Size consistency of a 2-RDM bound: one C–H σ bond and one unpaired electron of the radical cation of cyclobutanone with its C5–H11 bond stretched to 1.40 Å, far from a copy

A. C₄H₆O⁺, the radical cation of cyclobutanone (SMILES O=C1CCC1, with its heavy atoms numbered from the left), with its C5–H11 bond stretched from 1.09 to 1.40 Å. We keep 3 electrons in 3 atom-centred combinations of ROHF/6-31G orbitals of the doublet, and freeze the other 34. They are 1 = sp(C5→H11), 2 = s(H11), 3 = p(O).

B is a copy of A, with orbitals 4, 5 and 6.

H = Σ h_pq E_pq + ½ Σ (pq|rs)(E_pq E_rs − δ_qr E_ps), where E_pq = a_p†a_q + b_p†b_q, and a and b annihilate up and down electrons. Our bounds are for this finite model, defined by these rounded integrals, with h_pq = h_qp, (pq|rs) = (qp|rs) = (rs|pq) and all others zero. All energies are in millihartree.
h11 = −1406, h22 = −1232, h33 = −1247, h44 = −1406, h55 = −1232, h66 = −1247, h12 = −267, h13 = 49, h23 = 3, h45 = −267, h46 = 49, h56 = 3
(11|11) = 726, (11|22) = 417, (11|33) = 251, (22|22) = 745, (22|33) = 188, (33|33) = 609, (44|44) = 726, (44|55) = 417, (44|66) = 251, (55|55) = 745, (55|66) = 188, (66|66) = 609
(12|12) = 11, (13|13) = 6, (45|45) = 11, (46|46) = 6
(11|12) = −11, (11|13) = −4, (11|23) = −3, (22|12) = 5, (22|13) = −4, (22|23) = 5, (33|12) = −1, (33|13) = −6, (33|23) = −1, (44|45) = −11, (44|46) = −4, (44|56) = −3, (55|45) = 5, (55|46) = −4, (55|56) = 5, (66|45) = −1, (66|46) = −6, (66|56) = −1
(12|13) = −1, (45|46) = −1

A and B are so far apart that they don't interact, but we treat them as one system, with one electron added, so N = 7. Does the error of a lower bound add over the two, and how cheaply can we bound the energy E of the lowest doublet to within 0.4, using no density matrix that covers a whole molecule? The variational 2-RDM (two-electron reduced density matrix) lower bound, or bootstrap, is a semidefinite program. Its unknowns are the one- and two-body moments (expectation values), and it minimizes ⟨H⟩ under conditions that the true state meets. The moments that it finds, the minimizer, need not be those of any state. They can be taken real, and averaged over spin rotations, the changes of orbitals' signs that leave H unchanged and a common phase of A's orbitals. For an open shell, averaging over rotations makes the program smaller but the bound weaker. We start with the sum rules ⟨N⟩ = 7, ⟨E_pq N⟩ = 7⟨E_pq⟩ and ⟨S²⟩ = ¾, and with ⟨O†O⟩ ≥ 0 for every O that removes two electrons (the P condition), adds two (Q) or moves one (G). At each step we try further conditions, going on to larger ones, up to a limit, if none gains much. We shortlist them by their results, and from that list keep the cheapest that meets the target, or else the cheapest that gains at least nine tenths as much as the best.

For orbital 1, say, α1 = a1†a1, β1 = b1†b1, α1′ = 1 − α1, n1 = E11, m1 = 2 − n1, q1 = n1 − 1, S1 is its spin, and s1 projects on single occupation. A configuration lists the number of electrons in each orbital. The upper bound comes from a trial state, here an equal mixture of the two degenerate lowest doublet eigenvectors, at −7077.440. Its main configurations, with their weights rounded down, are 112111 19.4%, 111112 19.4%, 112201 8.2%, 201112 8.2%, 202111 6.8%, 111202 6.8%. Numbers are computed in floating point unless they are called proved. Proved bounds are rounded outwards. Unproved energies and gains can be off by 1 in their last digit, as we round them so that they add up. Working uses the printed numbers, an expectation value given without working uses the unrounded moments, and a 0 may be a small number rounded.

The best way to share the electrons is A with 3 electrons and spin ½, at −3440.412, and B with 4 electrons and spin 0, at −3637.028, or the reverse. On each alone, P, Q and G leave gaps of 0.009 and 0.000, which add up to 0.009. H has no terms that link A and B, so equally good minimizers can differ in the moments that do, and a difference or violation there may cost no energy.

Step 1. P, Q and G give −7093.335, which leaves a gap of 15.895. We show a few of the moments, rounded, in units of 10⁻³. We mostly pick ones that differ a lot from the trial state's, or that a test below depends on.
moment | meaning | trial state | minimizer
q1q3 | excess electrons in sp(C5→H11) of A times excess electrons in p(O) of A | 40 | 16
q2q3 | excess electrons in s(H11) of A times excess electrons in p(O) of A | −43 | −81
q2q6 | excess electrons in s(H11) of A times excess electrons in p(O) of B | −74 | −30
q3q4 | excess electrons in p(O) of A times excess electrons in sp(C5→H11) of B | 72 | 96
q3q5 | excess electrons in p(O) of A times excess electrons in s(H11) of B | −74 | −30
E31 | an electron from sp(C5→H11) of A to p(O) of A | −80 | −98
E64 | an electron from sp(C5→H11) of B to p(O) of B | −80 | −98
Against the trial state, the minimizer changes the terms of H that move no electrons by −26.50. Among the others, it saves most on moving an electron from sp(C5→H11) of A to p(O) of A (−1.30), then an electron from sp(C5→H11) of B to p(O) of B (−1.30).

From the trial state to the minimizer, A's mean number of electrons goes 3.5000 → 3.5000, its variance 0.2500 → 0.1347 and its squared spin 0.3750 → 0.3735. A's energy changes by −7.9475, and B's by −7.9475.

At each step we separately build a bound on each molecule's own energy, and may reserve a numbered test for one of them, even if other kinds of test promise more. To find the other numbered tests, we scan thousands of simple inequalities at the minimizer, and pick a few that it breaks, favouring short ones with a large estimated gain.

Erdahl's T2 condition is ⟨O†O + OO†⟩ ≥ 0 for any sum O of products of a creator followed by two annihilators. The three-body terms cancel.
(1) This tests the spins and occupations of p(O) of A, sp(C5→H11) of B and s(H11) of B with the T2 operators u = b3†a4b5 and v = b3†b4a5, writing (u,v) for ⟨u†v + vu†⟩.
(u,u) = ⟨β3′α4β5 + β3α4′β5′⟩ = ⟨¼ − ¼ q3q4 − ¼ q3q5 + ¼ q4q5 + ⅓ S3·S4 − ⅓ S3·S5 − ⅓ S4·S5⟩ = 250 − ¼(96) − ¼(−30) + ¼(−350) + ⅓(0) − ⅓(0) − ⅓(−472) ≈ 303
(v,v) = ⟨β3′β4α5 + β3β4′α5′⟩ = ⟨¼ − ¼ q3q4 − ¼ q3q5 + ¼ q4q5 − ⅓ S3·S4 + ⅓ S3·S5 − ⅓ S4·S5⟩ = 250 − ¼(96) − ¼(−30) + ¼(−350) − ⅓(0) + ⅓(0) − ⅓(−472) ≈ 303
(u,v) = ⟨−a4†b5†b4a5⟩ = ⟨⅔ S4·S5⟩ = ⅔(−472) ≈ −315
For O = u + v, (O,O) = 303 + 303 + 2(−315) = −24, which is impossible. The trial state gives 4.6.

(2) An odd number of electrons in sp(C5→H11) of A and s(H11) of A leaves a net spin. With Y = q1 + q2 + 2 q3 − 1 and T = S1 + S2, Y + 2Tz is odd, so its square is at least 1, and averaging over rotations gives 3Y² + 4T² ≥ 3.
⟨Y²⟩ = ⟨7 − 2 q1 − 2 q2 − 4 q3 − s1 − s2 − 4 s3 + 2 q1q2 + 4 q1q3 + 4 q2q3⟩ = 7000 − 2(120) − 2(−108) − 4(488) − 633 − 641 − 4(511) + 2(−350) + 4(16) + 4(−81) = 746
⟨T²⟩ = ⟨¾ s1 + ¾ s2 + 2 S1·S2⟩ = ¾(633) + ¾(641) + 2(−472) = 11.5
⟨3Y² + 4T² − 3⟩ = 3(746) + 4(11.5) − 3000 = −716, which is impossible. The trial state gives 6.5.

(3) Let F be the part of H on molecule A.
Diagonalizing it for each number of electrons and spin that can occur there, and rounding down to eighths, shows that F is at least: (0, 0) 0, (1, ½) −1604.75, (2, 0) −2678.5, (2, 1) −2625.75, (3, ½) −3440.5, (3, 3/2) −3046, (4, 0) −3637.125, (4, 1) −3293.375, (5, ½) −3253.5, (6, 0) −2300.
With X = n1 + n2 + n3 − 3, it follows that F ≥ L = −3440.5 − 197 X. This is a subsystem constraint.
As plain numbers, the minimizer has ⟨F⟩ = −3546.67 and ⟨X⟩ = 0.5, so ⟨F − L⟩ = −3546.67 + 3440.5 + 197(0.5) = −7.67, which is impossible. The trial state gives 0.28.

T1 is like T2, but for products of three annihilators. T2′ extends T2 by letting each of its two squares add its own single annihilators, on any of the same orbitals, to O. Braces limit O to some orbitals. Three sets in braces give the orbitals for each of O's three factors. Doublet or quartet limits O to that spin. The Brillouin conditions are ⟨[H, E_pq]⟩ = 0, which holds in any eigenstate.
A condition's cost is its number of Lagrange multipliers: one for an equation or inequality, and r(r + 1)/2 for each spin block with r rows, which makes 2034 for P, Q and G. Its least eigenvalue is that of its matrix at the current minimizer, in the moments' units, with a row for each distinct product of operators. Its gain is the rise in the bound when we add it and solve again.
We usually include T1 or T2 on one whole molecule, drawn at random. To search for good orbitals for another condition, we estimate the gains of many choices, solve with up to three of the most promising, and list the best. Other candidates may just take the orbitals of a numbered test. In all we solve with 19 conditions, and list 10.
condition | cost | least eigenvalue | gain
(2) alone | 1 | – | 14.482
(3) alone | 1 | – | 7.307
(1) with any coefficients | 3 | −11 | 2.653
Brillouin conditions | 15 | – | 0.000
T1 on {1,2,3} | 37 | −16 | 14.192
T2 on {3}†{4,5}{4,5,6} | 42 | −15 | 7.381
T2′ on {1,2} | 81 | 0.42 | 0.000
T2′ on {3}†{4,5}{4,5,6} | 142 | −15 | 7.381
T1 on {1,2,3,5} | 220 | −16 | 14.192
quartet T2 on {1,2,3,6} | 300 | −15 | 3.999
Nothing comes from the Brillouin conditions, since P, Q and G are the same in any orbitals, so that no rotation of the minimizer can lower its energy. We keep (2) alone, and the gap falls to 1.413.

Step 2. The unit is now 10⁻⁴.
moment | meaning | trial state | minimizer
q3 | excess electrons in p(O) of A | 4985 | 2814
q6 | excess electrons in p(O) of B | 4985 | 7116
q5q6 | excess electrons in s(H11) of B times excess electrons in p(O) of B | −430 | −617
E31 | an electron from sp(C5→H11) of A to p(O) of A | −797 | −1052
E12E54 | electrons from s(H11) of A to sp(C5→H11) of A and from sp(C5→H11) of B to s(H11) of B | 9026 | 9663

A's mean number of electrons goes 3.5000 → 3.2838, its variance 0.2500 → 0.1925 and its squared spin 0.3750 → 0.5370. A's energy changes by +42.511, and B's by −43.924.

(4) X = q4 + q5 + q6, the electrons in molecule B less 3, takes integer values, so X² ≥ X.
⟨X⟩ = ⟨q4 + q5 + q6⟩ = 1049 + (−1002) + 7116 = 7163
⟨X²⟩ = ⟨3 − s4 − s5 − s6 + 2 q4q5 + 2 q4q6 + 2 q5q6⟩ = 30000 − 6291 − 6328 − 2882 + 2(−3650) + 2(545) + 2(−617) = 7055
⟨½X(X − 1)⟩ = ½(7055) − ½(7163) = −54, which is impossible. The trial state gives 0.

(5) This tests the amplitude for moving two electrons from s(H11) of A and sp(C5→H11) of B to sp(C5→H11) of A and s(H11) of B with the T2 operators u = b2†a5b5, v = b1†a4b5 and w = b3†a5b5.
(u,u) = ⟨β2′α5β5 + β2α5′β5′⟩ = ⟨½ − ½ s5 − ½ q2q5⟩ = 1772
(v,v) = ⟨β1′α4β5 + β1α4′β5′⟩ = ⟨¼ − ¼ q1q4 − ¼ q1q5 + ¼ q4q5 + ⅓ S1·S4 − ⅓ S1·S5 − ⅓ S4·S5⟩ = 3153
(w,w) = ⟨β3′α5β5 + β3α5′β5′⟩ = ⟨½ − ½ s5 − ½ q3q5⟩ = 2041
(u,v) = ⟨−a5†b1†b2a4⟩ = ⟨−⅓ E12E54 − ⅙ E52E14⟩ = −2416
(u,w) = ⟨b3†b2 − b3†b2α5 − b3†b2β5⟩ = ⟨−½ E32q5⟩ = 23
(v,w) = ⟨−a5†b1†b3a4⟩ = ⟨−⅓ E13E54 − ⅙ E53E14⟩ = 233
For O = 8u + 6v − w, (O,O) = 64(1772) + 36(3153) + 2041 + 96(−2416) − 16(23) − 12(233) = −6143, which is impossible. The trial state gives 10851.

We solve with 20 conditions, and list 12.
condition | cost | least eigenvalue | gain
(4) alone | 1 | – | 0.806
(5) with any coefficients | 6 | −62 | 0.000
Brillouin conditions | 15 | – | 0.449
T1 on {5}{4,6}{5,6} | 16 | −20 | 0.640
(4) for every choice of orbitals | 20 | – | 0.806
T2 on {1,2,3}†{5}{4,5} | 51 | −86 | 0.000
T2′ on {1,2} | 81 | 4.8 | 0.000
T2′ on {1,2}†{5}{4,5} | 108 | −75 | 0.000
T1 on {1,2,3,5} | 220 | −19 | 0.631
quartet T2 on {1,2,3,6} | 300 | −13 | 0.039
T2 on {1,3,4}†{4,5}{4,5,6} | 345 | −19 | 0.404
T2 on {4,5,6} | 423 | −17 | 0.142
The last addition has raised the gain of the Brillouin conditions from 0.000 to 0.449. We keep (4) alone, and the gap falls to 0.607.

Step 3.
moment | meaning | trial state | minimizer
s1 | sp(C5→H11) of A singly occupied | 6265 | 6271
S2·S3 | spin correlation of s(H11) of A and p(O) of A | −20 | −45
S5·S6 | spin correlation of s(H11) of B and p(O) of B | −20 | −45
E31 | an electron from sp(C5→H11) of A to p(O) of A | −797 | −847
E21E31 | electrons from sp(C5→H11) of A to s(H11) of A and from sp(C5→H11) of A to p(O) of A | −377 | −411

A's mean number of electrons goes 3.5000 → 3.5000, its variance 0.2500 → 0.2500 and its squared spin 0.3750 → 0.3735. A's energy changes by −0.3035, and B's by −0.3035.

(6) This tests the amplitude for moving two electrons from sp(C5→H11) of A to s(H11) of A and p(O) of A with the T1 operators u = a1b1a2, v = a1a2b2 and w = a2b2a3.
(u,u) = ⟨α1β1α2 + α1′β1′α2′⟩ = ⟨½ − ½ s1 + ½ q1q2⟩ = 25
(v,v) = ⟨α1α2β2 + α1′α2′β2′⟩ = ⟨½ − ½ s2 + ½ q1q2⟩ = 14
(w,w) = ⟨α2β2α3 + α2′β2′α3′⟩ = ⟨½ − ½ s2 + ½ q2q3⟩ = 1652
(u,v) = ⟨b2†b1 − b2†b1α1 − b2†b1α2⟩ = ⟨−½ E21n2 + ½ E21m1⟩ = −3
(u,w) = ⟨−a3†b2†b1a1⟩ = ⟨−½ E21E31⟩ = 206
(v,w) = ⟨−a3†a1 + a3†a1α2 + a3†a1β2⟩ = ⟨½ E31q2⟩ = −5
For O = 8u + v − w, (O,O) = 64(25) + 14 + 1652 + 16(−3) − 16(206) − 2(−5) = −68, which is impossible. The trial state gives 46. Mixing in 68/114 ≈ 60% of the trial state would repair it, so alone it can close at most that much of the gap.

We can ask that a few orbitals have a positive reduced density matrix, with only the electron numbers and spins that the other orbitals can complete. Its higher moments are new unknowns, shared with any other condition on those orbitals. A density matrix has a row for each allowed state. Higher moments are chosen to make the least eigenvalue as large as possible, even where kept conditions share them.
We solve with 25 conditions, and list 12.
condition | cost | least eigenvalue | gain
(6) alone | 1 | – | 0.007
T1 on {2}{1,2}{1,3} | 16 | −2.5 | 0.010
(4) for every choice of orbitals | 20 | – | 0.000
T1 on {5}{4,6}{4,5,6} | 22 | −2.5 | 0.051
T1 on {1,2,3} | 37 | −9.8 | 0.086
density matrix of {3,4,5} | 104 | −7.5 | 0.048
T1 on {1,2,3,6} | 220 | −74 | 0.086
density matrices of {1,2,4}, {1,2,5}, {1,2,6} and {3,4,5} | 416 | −7.5 | 0.113
T2′ on {3,6}†{2,4,5}{2,4,5} | 427 | −49 | 0.001
T2 on {3,6}†{1,4,5}{2,4,5} | 484 | −62 | 0.024
T1 on {1,3,4,5,6} | 875 | −77 | 0.136
quartet T2 on {1,2,3,4,5}†{1,3,4,6}{2,3,4,6} | 1275 | −40 | 0.040
The last addition has cut the gain of (4) for every choice of orbitals from 0.806 to 0.000. We keep T1 on {1,3,4,5,6}, and the gap falls to 0.471.

Step 4.
moment | meaning | trial state | minimizer
q3 | excess electrons in p(O) of A | 4985 | 4222
s3 | p(O) of A singly occupied | 5004 | 5771
E31 | an electron from sp(C5→H11) of A to p(O) of A | −797 | −834
E12E64 | electrons from s(H11) of A to sp(C5→H11) of A and from sp(C5→H11) of B to p(O) of B | −758 | −1051
E62E14 | electrons from s(H11) of A to p(O) of B and from sp(C5→H11) of B to sp(C5→H11) of A | 379 | 537
Against the trial state, the minimizer changes the terms of H that move no electrons by −1.03. Among the others, it saves most on moving an electron from sp(C5→H11) of A to p(O) of A (−0.27).

A's mean number of electrons goes 3.5000 → 3.4232, its variance 0.2500 → 0.2441 and its squared spin 0.3750 → 0.4316. A's energy changes by +14.7376, and B's by −15.2083.

(7) This tests the amplitude for moving two electrons from s(H11) of A and sp(C5→H11) of B to sp(C5→H11) of A and p(O) of B with the T2 operators u = a1†a4a5 and v = a2†a5a6.
(u,u) = ⟨α1′α4α5 + α1α4′α5′⟩ = ⟨¼ − ¼ q1q4 − ¼ q1q5 + ¼ q4q5 − ⅓ S1·S4 − ⅓ S1·S5 + ⅓ S4·S5⟩ = 2500 − ¼(134) − ¼(−126) + ¼(−3673) − ⅓(2) − ⅓(0) + ⅓(−4689) ≈ 16.1
(v,v) = ⟨α2′α5α6 + α2α5′α6′⟩ = ⟨¼ − ¼ q2q5 − ¼ q2q6 + ¼ q5q6 − ⅓ S2·S5 − ⅓ S2·S6 + ⅓ S5·S6⟩ = 2500 − ¼(124) − ¼(−897) + ¼(−469) − ⅓(0) − ⅓(−1) + ⅓(−41) ≈ 2563
(u,v) = ⟨a1†a6†a4a2⟩ = ⟨⅙ E12E64 − ⅙ E62E14⟩ = ⅙(−1051) − ⅙(537) ≈ −265
For O = 12u + v, (O,O) = 144(16.1) + 2563 + 24(−265) ≈ −1479, which is impossible. The trial state gives 390. So alone it can close at most 1479/1869 ≈ 79% of the gap.

We solve with 13 conditions, and list 8.
condition | cost | least eigenvalue | gain
(7) alone | 1 | – | 0.001
T1 on {4,5,6} | 37 | 0 | 0.000
T2 on {1,2}†{5}{4,6} | 46 | −20 | 0.001
T2′ on {1,2,4,6}†{5}{2,5} | 263 | −5.9 | 0.001
T2 on {1,2,3}†{1,2}{1,3} | 276 | −16 | 0.135
density matrix of {1,2,4,6} | 846 | −1.6 | 0.093
T1 on {4,5,6}{1,3,5,6}{2,4,5,6} | 1217 | −163 | 0.013
quartet T2 on {1,2,3,4,6} | 1275 | −7.3 | 0.055
We keep T2 on {1,2,3}†{1,2}{1,3}, and the gap falls to 0.336.

In place of our additions, the density matrices of {1,2,3} and {4,5,6} would treat each molecule exactly, cost 208 and leave 0.000. Since H conserves A's number of electrons, we could also fix it with further sum rules, and take the least of the bounds for all possible numbers. For those nearest the trial state's, P, Q and G alone then give −5931.846 for 2, −7077.458 for 3, −7077.458 for 4 and −5931.846 for 5.

Our four additions cost 1153, and meet the target. Leaving out each addition in turn would lose 0.000, 0.124, 0.183 and 0.135. So (2), the costliest that the target can spare, could now be dropped, which would save 1 and leave a gap of 0.336. For comparison, P, Q and G would leave 0.296 with all of T1 at a cost of 2695, or 5.058 with all of T2′ at a cost of 30201.

For the member of the multiplet with Sz = S, which S₊ annihilates, instead of the average over rotations, P, Q and G alone would cost 5772 and leave an energy gap of 13.206.

For the conditions that we kept, the Lagrange multipliers write H as a constant plus terms with nonnegative expectation values (a sum-of-squares certificate, too long to print). Rounding them and the trial state, checking in exact arithmetic and rounding the result outwards proves −7077.776 ≤ E ≤ −7077.439.
Evaluating the certificate in the trial state shows where the remaining gap is, rounded so as to add up: 0.006 in P, 0.050 in Q, 0.183 in G, 0.023 in T1 on {1,3,4,5,6} and 0.074 in T2 on {1,2,3}†{1,2}{1,3}. The other conditions have under 0.001 each.